Magnetization steps of spins 1/2 on a polyhedron of 12 triangles, 6 quadrilaterals and 2 hexagons

All 18 sites have spin s = 1/2. H = Σ J Sᵢ·Sⱼ over 36 bonds:
J = 1 on the path 1–2–…–18, 1–3, 1–9, 2–9, 2–12, 3–5, 3–14, 4–6, 5–15, 6–8, 6–16, 7–9, 8–18, 10–12, 10–18, 11–18, 12–14, 13–15, 15–17, 16–18
Bound the lowest energy E(S) of each total spin. With M the total Sᶻ, which M are provably the ground state's in H − hM?

Bounds on E(S) are rounded outwards (lower ones down, upper ones up), and the largest ε is rounded up. Gaps, steps and percentages come from the printed numbers.

The polarized state has E(9) = 36×0.25 = 9. A magnon Σ uᵢS⁻ᵢ lowers this by ε if εuᵢ = Σⱼ J sⱼ(uᵢ − uⱼ). Here Σⱼ J sⱼ is 1.5 on {1,4,7,11,13,17}, 2 on {2,5,8,10,14,16} and 2.5 on {3,6,9,12,15,18}, which leads to ε(ε² − 6ε + 33/4)(ε³ − 6ε² + (41/4)ε − 4)(ε³ − 6ε² + (41/4)ε − 35/8)²(ε³ − 6ε² + (45/4)ε − 51/8)² = 0. The largest ε is the top root of ε² − 6ε + 33/4, just under 3.8661. Magnons are bosons whose hard cores and SᶻSᶻ repulsion (J > 0) only raise the energy, so E(9 − k) ≥ 9 − 3.8661k, and ε is the saturation field.

For S = 3, split H − (9/11)M into solvable pieces and their symmetry images, whose minima add up to a lower bound. S(A) sums the spins on the sites A, and a ⊗ b → c gives the sizes of two spins and of their sum. M′ is a piece's own M:
  (3/11) S₁·S₂ − (3/11)M′ is least at 1/2 ⊗ 1/2 → 0: (3/11)×(−3/4) − (3/11)×0 = −9/44; likewise S₄·S₅, S₇·S₈, S₁₀·S₁₁, S₁₃·S₁₄ and S₁₆·S₁₇
  (2/11) S₃·S(1,4) − (3/11)M′ is least at 1/2 ⊗ 1 → 1/2: (2/11)×(−1) − (3/11)×(1/2) = −7/22; likewise S₆·S(4,7), S₉·S(1,7), S₁₂·S(11,13), S₁₅·S(13,17) and S₁₈·S(11,17)
  (1/11) S₃·S(1,4,14) is least at 1/2 ⊗ 3/2 → 1: (1/11)×(−5/4) = −5/44 [6 images]
  (4/11) S₃·S(1,2,4,5,14) is least at 1/2 ⊗ 5/2 → 2: (4/11)×(−7/4) = −7/11 [6 images]
  (2/11) S(1,2,3)² is least at spin 1/2: (2/11)×(3/4) = 3/22 [12 images]
  (3/11) S(2,10)·S(9,12) − (3/11)M′ is least at 1 ⊗ 1 → 0: (3/11)×(−2) − (3/11)×0 = −6/11 [6 images]
Bonds in several pieces get their full J: 2×4/11 + 3/11 = 1 on 1–2, 2–3; 2×4/11 + 2/11 + 1/11 = 1 on 1–3; 4/11 + 2×3/11 + 1/11 = 1 on 2–12 (and bonds equivalent by symmetry). The pieces' fields total 3×3/11 = 9/11 on every site. Subtract the squares' s(s+1) terms, 54/11. The sum is −6×9/44 − 6×7/22 − 6×5/44 − 6×7/11 + 12×3/22 − 6×6/11 − 54/11 = −156/11, so at M = S, E(S) ≥ −156/11 + (9/11)S.

A moment bound minimizes ⟨H⟩ requiring only ⟨O†O⟩ ≥ 0 for spin polynomials O of a given degree, and that S² acts as S(S+1) in the moments used. From degree 2 it also uses two facts about a sector's lowest state: ⟨[H, Sᵢ·Sⱼ×Sₖ]⟩ = 0, and ⟨[O, [H, O]]⟩ ≥ 0 for O = Σ c Sᵢ·Sⱼ. At S = 3 the sizes are 21 (<0.1 s) and 867 (4 s) moments. Certified bounds on E(S), with the pieces retuned for each S:
S | multiplets | magnons ≥ | pieces ≥ | degree 1 ≥ | degree 2 ≥ | trial ≤
8 | 17 | 5.133 | 5.000 | −8.879 | 5.133 | 5.134
7 | 135 | 1.267 | 1.000 | −12.138 | 1.457 | 1.551
6 | 663 | −2.599 | −3.000 | −14.975 | −1.829 | −1.641
5 | 2244 | −6.465 | −6.334 | −17.397 | −4.642 | −4.425
4 | 5508 | −10.331 | −9.500 | −17.966 | −6.977 | −6.775
3 | 9996 | −14.197 | −11.728 | −17.799 | −8.765 | −8.689
2 | 13,260 | −18.063 | −12.000 | −17.487 | −8.958 | −8.667
1 | 11,934 | −21.929 | −12.000 | −17.007 | −9.021 | −8.635
0 | 4862 | −25.795 | −12.000 | −16.065 | −8.975 | −8.600

Relative to the spectrum's width, about 9 + 8.689 = 17.689, the worst gaps to the trial energies are 97.2% for magnons (at S = 0), 19% for pieces (at S = 0), 79% for degree 1 (at S = 8) and 2.2% for degree 2 (at S = 1).

M = S is lowest wherever its trial energy − hS is below the lower bound − hS′ of every other spin S′. That proves these steps below saturation:
  M = 3 between h = −8.689 + 8.958 = 0.269 and −6.977 + 8.689 = 1.712
  M = 4 between h = −6.775 + 8.765 = 1.99 and −4.642 + 6.775 = 2.133
  M = 5 between h = −4.425 + 6.977 = 2.552 and −1.829 + 4.425 = 2.596
  M = 6 between h = −1.641 + 4.642 = 3.001 and 1.457 + 1.641 = 3.098
  M = 7 between h = 1.551 + 1.829 = 3.38 and 5.133 − 1.551 = 3.582
  M = 8 between h = 5.134 − 1.457 = 3.677 and 9 − 5.134 = 3.866
The widest of these, at 1/3 of the full M, spans 37% of the saturation field. The table leaves M = 0, 1 and 2 undecided.